Weighted Anderson clusters for a spin-½ Heisenberg strip with three sites, one triangle and one square per cell

Each cell n ∈ ℤ has spins aₙ, bₙ and cₙ of length ½ (ħ = 1), and

H = Σₙ [aₙ·bₙ + aₙ·cₙ + cₙ·bₙ₊₁ + aₙ·bₙ₊₁ + bₙ·cₙ₊₁ + cₙ·aₙ₊₂].

Bound the ground-state energy per cell, e, by sharing each coupling among its copies in a finite cluster, equally and then optimally.

Gaps come from the printed, rounded bounds.

If the translates of K add up to H, then e is at least K's lowest level. All bounds are verified and rounded outwards. On the consecutive sites c₁, a₂, b₂, c₂, a₃, b₃, c₃ (written c₁…c₃), equal shares give

K = (1/2) (a₂·b₂ + a₃·b₃ + a₂·c₂ + a₃·c₃ + c₁·b₂ + c₂·b₃) + a₂·b₃ + b₂·c₃ + c₁·a₃.

The sectors of K begin at −2.398 for total spin ½ (14 multiplets), −1.535 for 3/2 (14), −0.170 for 5/2 (6) and 1.5 for 7/2 (1). So e ≥ −2.398.

The lowest multiplet has ⟨a₂·c₂⟩ = −0.002 and ⟨a₃·c₃⟩ = −0.23; ⟨c₁·b₂⟩ = −0.23 and ⟨c₂·b₃⟩ = −0.002. To first order, moving part of a positive coupling to a copy with a higher mean raises the level. Optimizing and rounding gives

K = 0.5 a₂·b₂ + 0.5 a₃·b₃ + 0.9 a₂·c₂ + 0.1 a₃·c₃ + 0.1 c₁·b₂ + 0.9 c₂·b₃ + a₂·b₃ + b₂·c₃ + c₁·a₃.

The sectors of K begin at −2.311 for total spin ½, −1.432 for 3/2, −0.277 for 5/2 and 1.5 for 7/2. So e ≥ −2.311.

Matrix-product states of bond dimension χ give e ≤ −1.348 (χ = 2), −1.492 (χ = 4), −1.586 (χ = 8), −1.607 (χ = 16), −1.618 (χ = 32) and −1.621 (χ = 48). For 10 of the 22 clusters tried, picked by their results, the table has the lower bound with equal shares, that level's total spin, and the bound with optimized shares. A gap is the distance to −1.621 as a fraction of |e| ≈ 1.621.

cluster | spins | states | equal shares | total spin | gap | optimized | gap | time
c₁…c₃ | 7 | 128 | −2.398 | ½ | 48% | −2.311 | 43% | 0.05 s
a₁…b₃ | 8 | 256 | −2.323 | 0 | 43% | −2.308 | 42% | 0.06 s
b₁…a₄ | 9 | 512 | −2.282 | ½ | 41% | −1.946 | 20% | 0.09 s
a₁…a₄ | 10 | 1024 | −2.069 | 0 | 28% | −1.850 | 14% | 0.2 s
b₁…b₄ | 10 | 1024 | −2.069 | 0 | 28% | −1.850 | 14% | 0.2 s
c₁…c₄ | 10 | 1024 | −2.007 | 0 | 24% | −1.976 | 22% | 0.2 s
a₁…b₄ | 11 | 2048 | −1.874 | ½ | 16% | −1.769 | 9.1% | 0.2 s
a₁…c₄ | 12 | 4096 | −1.947 | 0 | 20% | −1.760 | 8.6% | 0.7 s
a₁…a₅ | 13 | 8192 | −1.860 | ½ | 15% | −1.742 | 7.5% | 0.8 s
a₁…b₅ | 14 | 16384 | −1.795 | 0 | 11% | −1.722 | 6.2% | 2 s

So −1.722 ≤ e ≤ −1.621. The lower bound comes from the row a₁…b₅, by a separate certificate that is not printed. Optimized, a₁…b₄ already beats the −1.795 of 14 spins with equal shares.

On a₁…b₅, the rounded shares below, listed from left to right, prove e ≥ −1.725. This cluster's −1.722 in the table above uses the shares before rounding. At the optimum, some state of the lowest level gives all copies of a term one mean. The means are uncertified.

term | copies' means at equal shares | new shares | common mean at the optimum | trial state
aₙ·bₙ | −0.59, −0.39, −0.24, −0.39, −0.59 | 0.1, 0.27, 0.26, 0.27, 0.1 | −0.340 | −0.457
aₙ·cₙ | −0.23, −0.30, −0.22, −0.23 | 0.09, 0.33, 0.39, 0.19 | −0.187 | −0.289
cₙ·bₙ₊₁ | −0.23, −0.22, −0.30, −0.23 | 0.19, 0.39, 0.33, 0.09 | −0.187 | −0.289
aₙ·bₙ₊₁ | −0.01, 0.01, 0.01, −0.01 | 0.2, 0.3, 0.3, 0.2 | −0.173 | 0.084
bₙ·cₙ₊₁ | −0.31, −0.43, −0.56 | 0.36, 0.49, 0.15 | −0.417 | −0.335
cₙ·aₙ₊₂ | −0.56, −0.43, −0.31 | 0.15, 0.49, 0.36 | −0.417 | −0.335

Periodic rings have the uncertified energies per cell −1.3230 for 3 cells (above [−1.722, −1.621]), −1.6653 for 4 (inside) and −1.5305 for 5 (above).

With coupling J on cₙ·aₙ₊₂, the cluster c₁…c₃ has these rounded best shares. The upper bounds use χ ≤ 16.

J | equal-share bound | shares of aₙ·bₙ | aₙ·cₙ | cₙ·bₙ₊₁ | e ≥ | e ≤
0.25 | −1.919 | 0.7, 0.3 | 0.9, 0.1 | 0.1, 0.9 | −1.780 | −1.427
0.5 | −2.069 | 0.6, 0.4 | 0.9, 0.1 | 0.1, 0.9 | −1.951 | −1.473
1.5 | −2.747 | 0.4, 0.6 | 0.9, 0.1 | 0.1, 0.9 | −2.678 | −1.795
2 | −3.105 | 0.4, 0.6 | 0.9, 0.1 | 0.1, 0.9 | −3.046 | −2.029